Uncertainty principles compared for a linear-plus-quadratic potential in three dimensions

(a) A particle in three dimensions has H = −∇² + V with V = r²/4 − r/4 (ħ²/2m = 1). E₀ is its lowest energy. Find which inequalities for the kinetic energy T bound E₀, and how well.
(b) As in (a), with V = r²/4 − r/2.
(c) As in (a), with V = r²/4 − r.

Bounds are rounded outwards (lower ones down, upper ones up). Gaps and percentages come from the rounded numbers as printed.

(a) The ground state has no node, so work among radial states. Here ∇²ψ = ψ″ + 2ψ′/r, with weight r².

The radial field r^q has divergence (q + 2)r^(q − 1), so Cauchy–Schwarz gives 4T⟨r^(2q)⟩ ≥ (q + 2)²⟨r^(q − 1)⟩². The power means ⟨r^k⟩^(1/k) grow with k.

Hardy, q = −1. T ≥ (1/4)⟨1/r²⟩, so H ≥ U = r²/4 − r/4 + 1/(4r²), and
  r²(U − 29/125) = r⁴/4 − r³/4 − 29r²/125 + 1/4 = (1/4)(r² − r/2 − 3/4)² + (9/112)(r − 7/6)² + r²/7000 ≥ 0
gives E₀ ≥ 29/125 = 0.232.

Coulomb, q = 0. With s = 1/⟨1/r⟩, T ≥ 1/s². But ⟨r⟩ ≥ s points the wrong way for −r/4, so the minimum of s²/4 − s/4 + 1/s², about 0.6293, is not shown to be a bound.

Heisenberg, q = 1. With s = √⟨r²⟩, T ≥ 9/(4s²), while ⟨r²⟩ = s² and ⟨r⟩ ≤ s. So ⟨H⟩ ≥ F = s²/4 − s/4 + 9/(4s²), and
  s²(F − 21/20) = s⁴/4 − s³/4 − 21s²/20 + 9/4 = (s − 15/8)²(s²/4 + 11s/16 + 651/1280) + (9/64)(s − 29/16)² ≥ 0
gives E₀ ≥ 21/20 = 1.05.

Upper bound. The mean energy of any trial state is at least E₀. The state ψ = e^(−a²r²/2) has ⟨rⁿ⁺²⟩/⟨rⁿ⟩ = (n + 3)/(2a²) and ⟨r⟩ = 2/(√π·a), and kinetic energy 3a²/2. So ⟨H⟩ = 3a²/2 + 3/(8a²) − 1/(2√π·a), which has a minimum near a = 0.659, and a = 33/50 gives E₀ ≤ 3267/5000 + 625/726 − 25/(33√π) < 1.0869.

So 1.0500 ≤ E₀ ≤ 1.0869, a gap of 3.2% of the zero-point energy (1.15). Numerically (uncertified) E₀ ≈ 1.08634. On the same scale the lower bounds 0.2320 and 1.0500 miss it by 74% and 3.2%, and the upper by 0.049%.

(b) Hardy, q = −1. T ≥ (1/4)⟨1/r²⟩, so H ≥ U = r²/4 − r/2 + 1/(4r²), and
  r²(U + 1/12) = r⁴/4 − r³/2 + r²/12 + 1/4 = (1/4)(r² − r − 1/2)² + (1/12)(r − 3/2)² ≥ 0
gives E₀ ≥ −1/12 > −0.0834.

Coulomb, q = 0. With s = 1/⟨1/r⟩, T ≥ 1/s². But ⟨r⟩ ≥ s points the wrong way for −r/2, so the minimum of s²/4 − s/2 + 1/s², about 0.2172, is not shown to be a bound.

Heisenberg, q = 1. With s = √⟨r²⟩, T ≥ 9/(4s²), while ⟨r²⟩ = s² and ⟨r⟩ ≤ s. So ⟨H⟩ ≥ F = s²/4 − s/2 + 9/(4s²), and
  s²(F − 11/20) = s⁴/4 − s³/2 − 11s²/20 + 9/4 = (s − 2)²(s²/4 + s/2 + 1/4) + (1/5)(s − 5/2)² ≥ 0
gives E₀ ≥ 11/20 = 0.55.

Upper bound. The state ψ = e^(−a²r²/2) has ⟨rⁿ⁺²⟩/⟨rⁿ⟩ = (n + 3)/(2a²) and ⟨r⟩ = 2/(√π·a), and kinetic energy 3a²/2. So ⟨H⟩ = 3a²/2 + 3/(8a²) − 1/(√π·a), which has a minimum near a = 0.607, and a = 3/5 gives E₀ ≤ 27/50 + 25/24 − 5/(3√π) < 0.6414.

So 0.5500 ≤ E₀ ≤ 0.6414, a gap of 10% of the zero-point energy (0.888). Numerically (uncertified) E₀ ≈ 0.63824. On the same scale the lower bounds −0.0834 and 0.5500 miss it by 81% and 9.9%, and the upper by 0.36%.

(c) Hardy, q = −1. T ≥ (1/4)⟨1/r²⟩, so H ≥ U = r²/4 − r + 1/(4r²), and
  r²(U + 471/500) = r⁴/4 − r³ + 471r²/500 + 1/4 = (1/4)(r² − 2r − 1/4)² + (1/15)(r − 15/8)² + r²/3000 ≥ 0
gives E₀ ≥ −471/500 = −0.942.

Coulomb, q = 0. With s = 1/⟨1/r⟩, T ≥ 1/s². But ⟨r⟩ ≥ s points the wrong way for −r, so the minimum of s²/4 − s + 1/s², about −0.7886, is not shown to be a bound.

Heisenberg, q = 1. With s = √⟨r²⟩, T ≥ 9/(4s²), while ⟨r²⟩ = s² and ⟨r⟩ ≤ s. So ⟨H⟩ ≥ F = s²/4 − s + 9/(4s²), and
  s²(F + 29/50) = s⁴/4 − s³ + 29s²/50 + 9/4 = (1/4)(s² − 2s − 7/5)² + (7/25)(s − 5/2)² + 1/100 ≥ 0
gives E₀ ≥ −29/50 = −0.58.

Upper bound. The state ψ = e^(−a²r²/2) has ⟨rⁿ⁺²⟩/⟨rⁿ⟩ = (n + 3)/(2a²) and ⟨r⟩ = 2/(√π·a), and kinetic energy 3a²/2. So ⟨H⟩ = 3a²/2 + 3/(8a²) − 2/(√π·a), which has a minimum near a = 0.499, and a = 1/2 gives E₀ ≤ 3/8 + 3/2 − 4/√π = 15/8 − 4/√π < −0.381.

So −0.580 ≤ E₀ ≤ −0.381, a gap of 33% of the zero-point energy (0.597). Numerically (uncertified) E₀ ≈ −0.4027. On the same scale the lower bounds −0.942 and −0.580 miss it by 90% and 30%, and the upper by 3.6%.